Boundary terms in a cluster bound for the t–J model on the rectangular lattice at n = 4/5

Spin-½ electrons move on an infinite two-dimensional lattice, and the operators c are projected so that no site is doubly occupied. The bond vectors, in the lattice basis, are of two types:
  α (chains): (1,0), with t = 1, J = 0.2
  β (between chains): (0,1), with t = 0.8, J = 0.13
Each site has four bonds.

  H = Σ_bonds [−t T_ij + J(S_i·S_j − (1/4) n_i n_j)],

with T_ij = Σ_σ (c†_iσ c_jσ + h.c.), n_i = n_i↑ + n_i↓ and S_i the spin at i. There are n = 4/5 electrons per site, and e is the ground-state energy per site.

Take the cluster 01 02 10 11 12 21, with sites numbered 1 to 6 in that order. Sites are named by position, so 10 is the site at (1,0). Which equalities between the means of equivalent operators raise its lower bound on e most, starting from equal weights?

Bounds are rounded outwards (lower ones down, upper ones up). Gaps and percentages come from the printed numbers.

Averaging a ground state over the lattice's symmetries keeps its energy and gives equivalent terms equal means. So if a cluster operator h has the same total coefficient, for each type of term, as one cell of H − μ Σ n_i, then e − 0.8μ = ⟨h⟩, which is at least the lowest level λ of h over all sectors of particle number and Sᶻ. Each bound has its own best μ, and a cluster's means refer to a mixture of the lowest states of h with the right density. The cluster has the bonds α 14 25 46, β 12 34 45. Equal weights give
  h = −(1/3)(T_14 + T_25 + T_46) − (4/15)(T_12 + T_34 + T_45) + (1/15)(S_1·S_4 + S_2·S_5 + S_4·S_6) − (1/60)(n_1 n_4 + n_2 n_5 + n_4 n_6) + (13/300)(S_1·S_2 + S_3·S_4 + S_4·S_5) − (13/1200)(n_1 n_2 + n_3 n_4 + n_4 n_5) − μ[(1/6)(n_1 + n_2 + n_3 + n_4 + n_5 + n_6)],
and e ≥ −0.8153 at μ ≈ 2.09. The largest sector has 90 states. Some of the means that should agree are (uncertified)
  T_14 0.525, T_25 0.348, T_46 0.424;
  S_1·S_4 −0.070, S_2·S_5 −0.159, S_4·S_6 −0.203;
  n_1 n_4 0.412, n_2 n_5 0.618, n_4 n_6 0.498;
  T_12 0.344, T_34 0.345, T_45 0.446;
  S_1·S_2 −0.015, S_3·S_4 −0.164, S_4·S_5 −0.017;
  n_1 n_2 0.598, n_3 n_4 0.538, n_4 n_5 0.444;
  n_1 0.775, n_2 0.810, n_3 0.920, n_4 0.617, n_5 0.799, n_6 0.879.

Upper bounds come from trial states. Uncorrelated sites, filled at random, have energy −0.0528. A Fermi sea with one fixed spin direction on each site (a net spin of 0.40 per site) gives e ≤ −0.5180. Separate strips holding 7/8 of the bonds, in matrix-product states of bond dimension 120, give e ≤ −0.5511. A gap is the distance from a lower bound to −0.5511, relative to the energy −0.0528 + 0.5511 = 0.4983 gained over the uncorrelated sites.

If operators F and G are equivalent in the lattice, a multiple of F − G may be added to h, and the best one forces ⟨F⟩ = ⟨G⟩. We write S_ij = ½ c†_i σ c_j + h.c. (σ being the Pauli matrices). For the five types of operator whose means disagree most, among simple ones on up to three orbitals, imposing just the most violated relation gives
  n_3 n_6 − n_2 n_4, with mean 0.329: e ≥ −0.7861;
  S_3·S_6 − S_1·S_3, with mean 0.314: e ≥ −0.8133;
  n_3 − n_4, with mean 0.303: e ≥ −0.7704;
  n_5 S_3·S_6 − n_3 S_5·S_6, with mean 0.299: e ≥ −0.8117;
  n_1 S_3·S_6 − n_6 S_1·S_3, with mean 0.277: e ≥ −0.8131.
Each step below makes such trials and keeps the best, reoptimizing all coefficients. An arrow is a translation, and ~ another symmetry.
step | F | G | their sites | ⟨F⟩, ⟨G⟩ before | both after | lower bound | its rise as a share of the starting gap
1 | n_3 | n_4 | 10 → 11 | 0.920, 0.617 | 0.745 | −0.7704 | 17%
2 | n_5 T_13 | n_3 T_15 | 12 01 10 ~ 10 01 12 | 0.165, −0.171 | −0.077 | −0.7656 | 1.8%
3 | n_6 T_34 | n_4 T_12 | 21 10 11 ~ 11 01 02 | 0.512, 0.287 | 0.407 | −0.7632 | 0.9%
4 | n_4 n_5 n_6 | n_1 n_2 n_4 | 11 12 21 → 01 02 11 | 0.524, 0.340 | 0.428 | −0.7529 | 3.9%
5 | S_2·S_5 | S_4·S_6 | 02 12 → 11 21 | −0.098, −0.319 | −0.237 | −0.7505 | 0.9%
6 | n_3 S_1·S_2 | n_2 S_3·S_4 | 10 01 02 ~ 02 10 11 | 0.049, −0.138 | −0.039 | −0.7446 | 2.2%
7 | T_15 | T_56 | 01 12 ~ 12 21 | 0.086, −0.097 | −0.010 | −0.7430 | 0.6%
8 | n_2 S_1·S_5 | n_4 S_1·S_3 | 02 01 12 ~ 11 01 10 | 0.033, −0.133 | 0.023 | −0.7425 | 0.2%
9 | S_2·S_46 | S_6·S_25 | 02 11 21 ~ 21 02 12 | 0.021, −0.092 | 0.0003 | −0.7405 | 0.8%
10 | n_6 | n_5 | 21 → 12 | 0.859, 0.740 | 0.803 | −0.7375 | 1.1%
11 | n_4 T_36 | n_4 T_13 | 11 10 21 ~ 11 01 10 | 0.174, −0.049 | −0.051 | −0.7373 | 0.1%
12 | S_5·S_24 | S_4·S_36 | 12 02 11 ~ 11 10 21 | −0.065, −0.153 | −0.116 | −0.7326 | 1.8%
13 | S_1·S_4 | S_4·S_6 | 01 11 → 11 21 | −0.147, −0.242 | −0.178 | −0.7303 | 0.9%
14 | n_1 T_56 | n_1 T_36 | 01 12 21 ~ 01 10 21 | −0.030, −0.111 | −0.087 | −0.7281 | 0.8%
15 | n_5 T_46 | n_3 T_14 | 12 11 21 ~ 10 01 11 | 0.379, 0.305 | 0.351 | −0.7241 | 1.5%

At step 4 the largest mismatch, 0.205 between S_1·S_4 and S_4·S_6, would have gained 0.0033, against 0.0103 for the one kept. Steps 2, 3, 4, 6, 7, 8, 9, 11, 12, 14 and 15 bring in operators that h did not contain. Rounded to three decimals, the final certificate, at μ = 2.067, adds to h
  0.339(n_3 − n_4) + 0.062(n_5 T_13 − n_3 T_15) + 0.104(n_6 T_34 − n_4 T_12) + 0.146(n_4 n_5 n_6 − n_1 n_2 n_4) − 0.013(S_2·S_5 − S_4·S_6) + 0.048(n_3 S_1·S_2 − n_2 S_3·S_4) + 0.045(T_15 − T_56) + 0.013(n_2 S_1·S_5 − n_4 S_1·S_3) + 0.068(S_2·S_46 − S_6·S_25) + 0.113(n_6 − n_5) + 0.035(n_4 T_36 − n_4 T_13) + 0.097(S_5·S_24 − S_4·S_36) + 0.051(S_1·S_4 − S_4·S_6) + 0.051(n_1 T_56 − n_1 T_36) + 0.099(n_5 T_46 − n_3 T_14).
With 0, 1, 2, … electrons the lowest levels are about 0.00, −1.18, −2.01, −2.32, −2.378, −2.378, −2.30. The proved minimum gives e ≥ −2.3782 + 2.067 × 0.8 = −0.7246. A separate certificate, not shown, has less rounded coefficients, and its own minimum over all particle numbers gives −0.7241.

Optimizing the weights of H's terms imposes 17 relations and gives −0.7356. Whole families add to that:
family | more relations | lower bound | share of that gap closed
+ S_k·S_ij | 34 | −0.7153 | 11%
+ n_k S_i·S_j | 34 | −0.7209 | 8.0%
+ n_k T_ij | 34 | −0.7248 | 5.9%
+ S_i·S_j | 4 | −0.7294 | 3.4%
+ T_ij | 4 | −0.7321 | 1.9%
+ n_i n_j | 4 | −0.7353 | 0.2%
+ n_k n_i n_j | 10 | −0.7353 | 0.2%
+ the families on up to two orbitals together | 12 | −0.7273 | 4.5%
+ the families on up to three orbitals together | 124 | −0.7049 | 17%
The single families' largest mismatches at the optimized weights are S_5·S_14 0.038 against S_3·S_14 −0.130; n_3 S_1·S_5 0.068 against n_5 S_1·S_3 −0.165; n_5 T_13 0.120 against n_3 T_15 −0.183; S_1·S_5 0.070 against S_1·S_3 −0.226; T_13 0.123 against T_15 −0.146; n_1 n_3 0.620 against n_3 n_6 0.613; n_1 n_3 n_4 0.436 against n_3 n_4 n_6 0.429.
The last row took 3 s from a warm start, and the 15 chosen relations reach 83% of its gain over their starting point.

The gap 0.1538 of the best bound splits among the terms of H by the difference of their uncertified means:
term | coefficient per site | mean in the bound | in the best trial state | part of the gap
T_ij on α bonds | −1 | 0.360 | 0.297 | 0.063
S_i·S_j on α bonds | 0.2 | −0.223 | −0.157 | 0.013
T_ij on β bonds | −0.8 | 0.308 | 0.211 | 0.078
Three smaller terms, not listed, make up 0.0004.

Result: −0.7049 ≤ e ≤ −0.5511, a gap of 31%. The lower bound comes from adding the families on up to three orbitals together, by a separate certificate that is not shown. The best mean-field energy found, −0.5180, is too high by 0.0331 to 0.1869.